The low levels of Li₅H₅¹⁹⁺ as a 5-pointed star

Nuclei 1–5 (charge 1) are at height z = 0, 0.68 from the z axis, at azimuths 0°, 72°, …, 288°; nuclei 6–10 (charge 3) are at height z = 0, 1 from the z axis, at azimuths 36°, 108°, …, 324°. They are held fixed. An electron in ℝ³, at distances r₁, …, r₁₀ from them, has H = −½Δ − 1/r₁ − … − 1/r₅ − 3/r₆ − … − 3/r₁₀ in atomic units. Which levels lie below −13.52, and in what order?

Bounds are rounded outwards (lower ones down, upper ones up). Gaps come from the printed bounds.

The point group D₅h makes the sites within {1–5} and {6–10} equivalent. Its 8 symmetry sectors are named here by a function that belongs to each, about the centroid, (s) being the invariant one and φ the azimuth; (x,y), (xy), (xz) and (xyz) are 2-fold. The second level of (s) is called 2(s). One s orbital on each of the 10 sites spans 2×(s), 2×(x,y) and 2×(xy), and the 30 p orbitals span 2×(s), 4×(x,y), 2×(z), 4×(xy), 2×(xz), 2×(xyz) and 2×(sin 5φ).

The table gives the distances Rᵢⱼ and, from their unrounded values, the potential of the other charges Zⱼ and ⟨H⟩ (rounded up) in each nucleus's own 1s orbital.
site | to 1–5 | to 6–10 | Σ Zⱼ/Rᵢⱼ | 1s energy
1 | 0.799 (×2), 1.29 (×2) | 0.602 (×2), 1.37 (×2), 1.68 | 20.2 | −13.8
6 | 0.602 (×2), 1.37 (×2), 1.68 | 1.18 (×2), 1.90 (×2) | 13.6 | −17.8

By Birman–Schwinger, the levels below −(5.2)²/2 are as many as the eigenvalues above 5.2 of Σ ZᵢPᵢₙ/n, where Zᵢ is site i's charge and Pᵢₙ projects on its shell n of Sturmians (hydrogen orbitals with exponent 5.2) in the inner product of −½Δ + 13.52. Past shell N, replacing 1/n by 0 can only lower that count, and by 1/(N+1) only raise it. The larger count is finite once 20/(N+1) < 5.2, from N = 3 on. Interval arithmetic gives these numbers of levels in each sector, and of states in all:
N | (s) | (x,y) | (z) | (xy) | others | states | time
2 | ≥0 | ≥0 | ≥0 | ≥0 | ≥0 | ≥0 | 5 ms
3 | 1–8 | 0–10 | 0–3 | 0–9 | 0–8 | 1–63 | 20 ms
4 | 1–3 | 1–2 | 0–1 | 0–2 | 0–1 | 3–14 | 20 ms
6 | 1–2 | 1 | 1 | 1 | 0 | 6–7 | 50 ms
8 | 2 | 1 | 1 | 1 | 0 | 7 | 0.1 s
So exactly 7 states, not counting spin, lie below −13.52.

Moving the exponent from 5.2 until a count changes encloses each level E.
level | N=4 (60 ms) | N=8 (0.2 s) | N=13 (1.3 s) | functions | last gap/(−E)
1(s) | [−22.9, −16.9] | [−20.63, −20.31] | [−20.534, −20.473] | 504 | 0.3%
2(s) | [−18.2, −9.6] | [−15.21, −14.54] | [−15.01, −14.88] | 504 | 0.9%
1(x,y) | [−22.4, −13.7] | [−19.21, −18.66] | [−19.05, −18.94] | 910 | 0.6%
1(z) | [−15.3, −11.1] | [−14.360, −14.288] | [−14.3494, −14.3448] | 406 | 0.03%
1(xy) | [−21.8, −10.2] | [−17.4, −16.3] | [−17.05, −16.84] | 910 | 1%
Of 9 pairs of levels in different sectors, these columns order 1, 9 and 9. N = 13 proves 1(s) < 1(x,y) < 1(xy) < 2(s) < 1(z).

The first excitation, to 1(x,y), costs between 1.42 and 1.60.

With all lengths times 0.5, N = 13 gives 1(s) in [−36.311, −36.286], 1(x,y) in [−30.188, −30.138], 1(xy) in [−22.623, −22.536], 2(s) in [−20.303, −20.277] and 1(z) in [−22.6918, −22.6889]. So on the way 1(xy) crosses 1(z) and 2(s) crosses 1(z).